Moment hierarchy for the spin-1/2 Heisenberg model on a bond-depleted body-centred cubic lattice, J = (0.4, −0.8, 1)

Spins 1/2 sit on an infinite body-centred cubic lattice with 1/4 of its bonds removed. Its 3D cell has six sites (A1 to A3, B1 to B3), and B2(0,0,−1) is B2 shifted by (0,0,−1) cells. Each cell's 18 bonds form three symmetry classes:
class 1, J₁ = 0.4: A1–B1, A1–B2, A2–B1, A2–B3, A3–B2(0,0,−1), A3–B3 (making chains)
class 2, J₂ = −0.8: A1–B1(−1,0,0), A1–B2(0,−1,0), A2–B1(−1,0,0), A2–B3(1,1,0), A3–B2(0,−1,−1), A3–B3(1,1,0) (making chains)
class 3, J₃ = 1: A1–B3, A1–B3(0,0,1), A2–B2, A2–B2(0,0,−1), A3–B1, A3–B1(0,0,−1) (making chains)
H = Σ J Sᵢ·Sⱼ counts each bond once, with ħ = 1. Bound the ground-state energy per site, e.

Bounds and proved ranges are rounded outwards (lower ends down, upper ends up), and a tiny safety margin can shift even round values. Gaps and percentages come from the printed numbers.

Let c₁, c₂, c₃ be the means of ⟨S·S⟩ over each class. Then e = 0.4 c₁ − 0.8 c₂ + c₃. Adding angular momenta shows −c₂ ≥ −1/4 on a bond, 2c₃ ≥ −1 on a two-arm star (A1, B3, B3(0,0,1)) and c₁ + 2c₃ ≥ −5/4 on a three-arm star (A1, B1, B3, B3(0,0,1)). Multiplying by 0.8, 0.1 and 0.4 and summing gives e ≥ −0.8000.

Any state bounds e from above. These repeat a unit along the given cell vectors, perhaps with commuting or disjoint gates on top, so that interval arithmetic can evaluate them on the infinite lattice.
optimized unit | repeated by | e ≤
18 unentangled spins | (2,1,0) (1,2,0) (0,0,1) | −0.4821
18 spins with 54 commuting gates exp(−iθSᶻSᶻ), one a bond, in local axes | (2,1,0) (1,2,0) (0,0,1) | −0.5673
one 12-site and one 6-site cluster | (2,1,0) (1,2,0) (0,0,1) | −0.5325
one 12-site and one 6-site cluster joined by four 4-site and one 2-site gate | (2,1,0) (1,2,0) (0,0,1) | −0.5737

The matrix ⟨P†Q⟩ over any list of operators is positive semidefinite in every state. A ground state averaged over symmetries keeps its energy, so entries can be equated under translations and 6 point operations, and many vanish or coincide by spin symmetries and time reversal. Optimizing over the remaining entries, or moments, is a semidefinite program, whose dual certificate is verified in interval arithmetic. Lists are centred on A1 and B1, with 1 included, and reach is the sum of an operator's sites' distances from the centre, in bonds. For example, with A1, B1, B1(−1,0,0) as sites 0 to 2, the matrix's real part, summed over components, includes
P \ Q | S₀ | S₁ | S₂ | iS₀×S₁ | iS₀×S₂
S₀ | 3/4 | c₁ | c₂ | −c₁ | −c₂
S₁ | c₁ | 3/4 | ⟨S₁·S₂⟩ | c₁ | 0
S₂ | c₂ | ⟨S₁·S₂⟩ | 3/4 | 0 | c₂
iS₀×S₁ | −c₁ | c₁ | 0 | 3/8 − (1/2)c₁ | (1/2)⟨S₁·S₂⟩
iS₀×S₂ | −c₂ | 0 | c₂ | (1/2)⟨S₁·S₂⟩ | 3/8 − (1/2)c₂

rung | operators added (how many at each centre) | moments | e ≥ | relative gap to −0.5737 | uncertified c₁, c₂, c₃ | seconds
1 | Sᵢ to reach 1 (7+7) | 17 | −1.6501 | 188% | −0.75, 0.75, −0.75 | <0.1
2 | Sᵢ to reach 2 (29+25) | 93 | −1.4466 | 152% | −0.70, 0.58, −0.70 | <0.1
3 | Sᵢ·Sⱼ on bonds to reach 1 (6+6) | 93 | −0.8073 | 41% | −0.28, 0.19, −0.55 | <0.1
4 | Sᵢ×Sⱼ on bonds to reach 1 (6+6) | 93 | −0.6653 | 16% | −0.28, 0.18, −0.41 | <0.1
5 | rank-2 SᵢSⱼ on bonds to reach 1 (6+6) | 93 | −0.6653 | 16% | −0.28, 0.18, −0.41 | <0.1
6 | products of spins two steps apart to reach 2 (111+99) | 897 | −0.6443 | 12% | −0.25, 0.16, −0.41 | 0.7
7 | three-spin products to reach 2 (60+60) | 897 | −0.6438 | 12% | −0.26, 0.16, −0.41 | 1
8 | Sᵢ·Sⱼ on bonds to reach 3 (36+36); Sᵢ×Sⱼ on bonds to reach 3 (36+36) | 3213 | −0.6295 | 9.7% | −0.25, 0.16, −0.40 | 14
Rank 2 is the symmetric traceless part of the tensor product, and pairs two steps apart get all three products. Three-spin products live on connected triples, as Sᵢ(Sⱼ·Sₖ) and Sᵢ·(Sⱼ×Sₖ). The levels of a two-arm star require 2c₃ ≥ −1, but rungs 1, 2 and 3 have −1.50, −1.40 and −1.10. Rung 4 has −0.82.

Starting from rung 7's −0.6438, each group of operators is either dropped or extended by one shell, and the extensions' gains were used to choose rung 8:
operators | e ≥ if dropped | next reach (how many) | moments | e ≥ if extended
Sᵢ | −0.6452 | not run | – | –
Sᵢ·Sⱼ on bonds | −0.6438 | 3 (36+36) | 1732 | −0.6428
Sᵢ×Sⱼ on bonds | −0.6439 | 3 (36+36) | 2504 | −0.6297
rank-2 SᵢSⱼ on bonds | −0.6438 | not run | – | –
products of spins two steps apart | −0.6573 | not run | – | –
three-spin products | −0.6443 | not run | – | –
Dropping products of spins two steps apart costs most, 0.0135 or 19% of that rung's gap. Of the extensions that were run, that of Sᵢ×Sⱼ on bonds gains most, 0.0141 or 20% of that rung's gap. Adding Sᵢ·Sⱼ on bonds gained 0.6393 at first, but none of that is lost by dropping them now.

Rung 8 raises the −0.8000 worked out above to −0.6295, with a separate certificate that isn't printed. So −0.6295 ≤ e ≤ −0.5737, which is 0.0916 to 0.1474 below the unentangled state's −0.4821. Diagonalizing 18 sites with periods (1,1,−1) (1,0,1) (0,1,1) gives an uncertified −0.5041, which the upper bound rules out for the infinite lattice. Minimizing and maximizing a mean under rung 7 and e ≤ −0.5737 bounds it too.
symmetry-averaged mean | rung 8, uncertified | best trial state | proved range
c₁ | −0.254 | −0.246 | −0.405 to −0.013
c₂ | 0.161 | 0.140 | 0.040 to 0.232
c₃ | −0.399 | −0.363 | −0.477 to −0.266
S·S on A1–A2 (2 steps) | 0.215 | not run | ≥ −0.050
S·S on A1–A2(0,−1,0) (2 steps) | −0.123 | not run | −0.250 to 0.065
S·S on A1–B1(−1,−1,0) (3 steps) | 0.053 | not run | ≥ −0.262
S·S on A1–B1(0,1,0) (3 steps) | 0.084 | not run | not run
S·S on A1–A1(1,1,0) (4 steps) | −0.155 | not run | not run

At other values of J₁, rung 7 and a state with commuting gates, its repeating unit and angles chosen afresh for each row, give these bounds, beside the rung's uncertified means:
J₁ | e ≥ | e ≤ | relative gap | c₁ | c₂ | c₃ | S·S on A1–A2
−0.2 | −0.5770 | −0.4841 | 19% | 0.09 | 0.14 | −0.45 | −0.05
0 | −0.5689 | −0.4843 | 17% | −0.05 | 0.15 | −0.45 | 0.08
0.2 | −0.5979 | −0.5225 | 14% | −0.20 | 0.16 | −0.43 | 0.19
0.6 | −0.6992 | −0.6180 | 13% | −0.30 | 0.16 | −0.39 | 0.23
0.8 | −0.7621 | −0.6738 | 13% | −0.33 | 0.16 | −0.37 | 0.24
1.2 | −0.9035 | −0.7977 | 13% | −0.37 | 0.15 | −0.33 | 0.24